A one-dimensional cluster A₃B₂ with contact forces

The real line holds three bosons A of mass 1 and two bosons B of mass 1. H = Σpᵢ²/2mᵢ + Σgᵢⱼδ(xᵢ − xⱼ) over ten pairs (ħ = 1), where g(AA) = −1, g(AB) = −3 and g(BB) = −1. Is A₃B₂ stable, and where is the bottom E of its spectrum?

Decimal bounds, including those on the margin of stability, are rounded outwards (lower ones down, upper ones up). Percentages come from the printed bounds.

A pair of reduced mass μ has the cusp exp(−κ|x|), with κ = −μg: κ(AA) = 1 × 1/2 = 1/2, κ(AB) = 3 × 1/2 = 3/2 and κ(BB) = 1 × 1/2 = 1/2. So A₂ is bound at −½ × 1/2 × 1 = −1/4, AB is bound at −½ × 3/2 × 3 = −9/4 and B₂ is bound at −½ × 1/2 × 1 = −1/4.

Hall–Post: the internal kinetic energy is the sum of the pairs' relative ones with weights (mᵢ + mⱼ)/5, and each weight divides that pair's energy. That gives E ≥ −3 × (1/4)/(2/5) − 6 × (9/4)/(2/5) − (1/4)/(2/5) = −145/4 = −36.2500.

Barta: E is at least the least Hψ/ψ of any positive ψ. The product ψ of the ten cusps cancels every δ, and decays in each gap at the rate a = Σκ of the pairs spanning it. With vᵢ = −∂ᵢ ln ψ/mᵢ, the six orderings up to reflection have
ordering | a | v | Hψ/ψ = −Σ½mv² | probability
AAABB | 4, 7, 9, 5 | −4, −3, −2, 4, 5 | −8 − 9/2 − 2 − 8 − 25/2 = −35 | 160/1267
AABAB | 4, 7, 6, 5 | −4, −3, 1, 1, 5 | −8 − 9/2 − 1/2 − 1/2 − 25/2 = −26 | 240/1267
AABBA | 4, 7, 6, 4 | −4, −3, 1, 2, 4 | −8 − 9/2 − 1/2 − 2 − 8 = −23 | 300/1267
ABAAB | 4, 6, 6, 5 | −4, −2, 0, 1, 5 | −8 − 2 − 1/2 − 25/2 = −23 | 40/181
ABABA | 4, 6, 6, 4 | −4, −2, 0, 2, 4 | −8 − 2 − 2 − 8 = −20 | 25/181
BAAAB | 5, 6, 6, 5 | −5, −1, 0, 1, 5 | −25/2 − 1/2 − 1/2 − 25/2 = −26 | 16/181
The least value, in AAABB, proves E ≥ −35. The probabilities go as 1/Πa, halved for ABABA and BAAAB with no separate mirror image, and averaging gives E ≤ −31592/1267 ≤ −24.9344.

The v need not be a gradient. Squaring ∂ᵢ + mᵢvᵢ proves E ≥ −max Σ½mv² whenever the separation speeds of two neighbours, before and after their exchange, add up to at least −2g: 2 for AA, 6 for AB and 2 for BB. The optimum rounds to this, with v reversed and negated in mirror images.
ordering | v | Σ½mv²
AAABB | −3.53, −2.53, −1.53, 3.29, 4.29 | 25.21545
AABAB | −3.95, −2.95, 0.43, 1.61, 4.84 | 25.2538
AABBA | −4.06, −3.06, 0.79, 1.79, 4.56 | 25.2345
ABAAB | −4.36, −2.28, 0.34, 1.34, 4.95 | 25.31085
ABABA | −4.54, −2.15, 0, 2.15, 4.54 | 25.2341
BAAAB | −4.92, −1, 0, 1, 4.92 | 25.2064
In AABBA, for instance, AA has 2 × 1 = 2, AB has 3.85 + 2.15 = 6 with ABABA, BB has 2 × 1 = 2 and BA has 2.77 + 3.23 = 6 with AABAB. Hence E ≥ −25.31085.

For an upper bound, let the rate in a gap depend freely on the two groups that it separates: a = 4.2 for A–A₂B₂, 4.9 for B–A₃B, 7 for A₂–AB₂, 6.2 for AB–A₂B and 8.3 for B₂–A₃.
ordering | probability | v | Σ½mv² | contacts Σga
AAABB | 0.1441 | −4.2, −2.8, −1.3, 3.4, 4.9 | 31.37 | −4.2 − 7 − 24.9 − 4.9 = −41
AABAB | 0.1929 | −4.2, −2.8, 0.8, 1.3, 4.9 | 25.91 | −4.2 − 21 − 18.6 − 14.7 = −58.5
AABBA | 0.2250 | −4.2, −2.8, 0.8, 2, 4.2 | 23.88 | −4.2 − 21 − 6.2 − 12.6 = −44
ABAAB | 0.2177 | −4.2, −2, 0, 1.3, 4.9 | 23.67 | −12.6 − 18.6 − 6.2 − 14.7 = −52.1
ABABA | 0.1270 | −4.2, −2, 0, 2, 4.2 | 21.64 | −12.6 − 18.6 − 18.6 − 12.6 = −62.4
BAAAB | 0.0933 | −4.9, −1.3, 0, 1.3, 4.9 | 25.70 | −14.7 − 6.2 − 6.2 − 14.7 = −41.8
The unrounded entries give E ≤ −25.0696, and sums of 3, 8 and 24 such functions, with identical particles told apart and then symmetrized, give −25.1120, −25.1364 and −25.1509 (5.6 s).

Against E ≤ −25.1509, relative gaps are 44% for Hall–Post, 39% for Barta and 0.39% for the unrounded v, whose bound is −25.2484 (20 ms). Uncertified, the optimum's multipliers (and the trial state) give probability 0.213 (0.218) to AABBA, 0.209 (0.214) to ABAAB and 0.201 (0.201) to AABAB, the trial state's three likeliest orderings, while ⟨δ⟩ is 1.90 (1.94) for AA, 2.37 (2.36) for AB and 2.09 (2.10) for BB.

The same bound on the fragments gives thresholds of at least −14.1598 for A + A₂B₂, at least −10.9184 for B + A₃B, at least −8.0696 for AB + A₂B, at least −6.0696 for A₂ + AB₂ and −5/4 for B₂ + A₃. So A₃B₂ is stable, by at least 10.9911, or about 44% of |E|.